Temple and Schur bounds for Cr₂Ni as a triangle

Sites 1, 2 are Cr³⁺ (s = 3/2); site 3 is Ni²⁺ (s = 1). H = Σ J Sᵢ·Sⱼ over 3 bonds (model values, cm⁻¹):
J = 14 on 1–3
J = 11 on 2–3
J = 4 on 1–2
Bound E(S), the lowest energy of total spin S, and find the ground state's spin.

Bounds are rounded outwards (lower ones down, upper ones up), and the terms of Schur's sum are rounded up. Errors and differences come from the printed numbers.

With S(…) summing spins, H is H₀ = 4 S₁·S₂ + 11 S(1,2)·S₃ plus V = 3 S₁·S₃. If S(1,2) has spin a, H₀ has Kambe's levels ε = −3.5 a(a+1) + 5.5 S(S+1) − 26. Also 3 S₁·S₃ ≥ −3×1×(3/2 + 1) = −7.5.

By Weyl, a sector's nth level is at least its nth ε − 7.5; ρ is this bound for n = 2. Its first Kambe state has ⟨H⟩ = η ≥ E, where each bond of V adds J × projection factors × the dot product of the groups it joins. V's squared elements w to other states follow from 6j symbols, and only nonzero ones are listed. Temple gives E ≥ η − Σw/(ρ − η) if η < ρ. The Schur complement gives E ≥ L if L < ρ and Σ w/(ε − 7.5 − L) ≤ η − L.

S = 2, 3 multiplets: a = 3 at ε = −35, 2 at −14, 1 at 0.
  η = −35 + 3×(1/2)×(−4) = −41, and ρ = −21.5.
  To a = 2 at −14: w = 3²×7/10 = 6.3
  Temple: E ≥ −41 − 6.3/19.5 ≥ −41.324.
  Schur: L = −41.318 works, as 6.3/19.818 ≤ 0.3179 ≤ 0.318.

S = 1, 3 multiplets: a = 2 at ε = −36, 1 at −22, 0 at −15.
  η = −36 + 3×(1/2)×(−3) = −40.5, and ρ = −29.5.
  To a = 1 at −22: w = 3²×1 = 9
  Temple: E ≥ −40.5 − 9/11 ≥ −41.319.
  Schur: L = −41.265 works, as 9/11.765 ≤ 0.765 ≤ 0.765.

S = 0, 1 multiplet: a = 1 at ε = −33.
  η = −33 + 3×(1/2)×(−2) = −36, which is E.

Diagonalization certifies −41.24834 ≤ E(2) ≤ −41.24833. Errors from that upper end, relative to η − E ≈ −41 + 41.24833 = 0.24833, with Schur and Ritz keeping the lowest Kambe states exactly:
  Weyl: ≥ −42.5 (504%)
  Temple: ≥ −41.324 (30%)
  1 state: ≥ −41.318 (28%), ≤ −41 (100%)
  2 states: ≥ −41.24932 (0.40%), ≤ −41.2447 (1.5%)
Second-order perturbation theory, −41 − 6.3/21 ≈ −41.300, is too low by 21% of η − E.

For other spins Weyl gives E(3) ≥ −9.5 from a = 3, E(4) ≥ 34.5 from a = 3. That leaves S = 1 and 2 open. With every sector diagonalized, E(2) ≤ −41.24833 and any other spin has E ≥ −41.0398, so 2 is lowest, by at least 0.20853 cm⁻¹.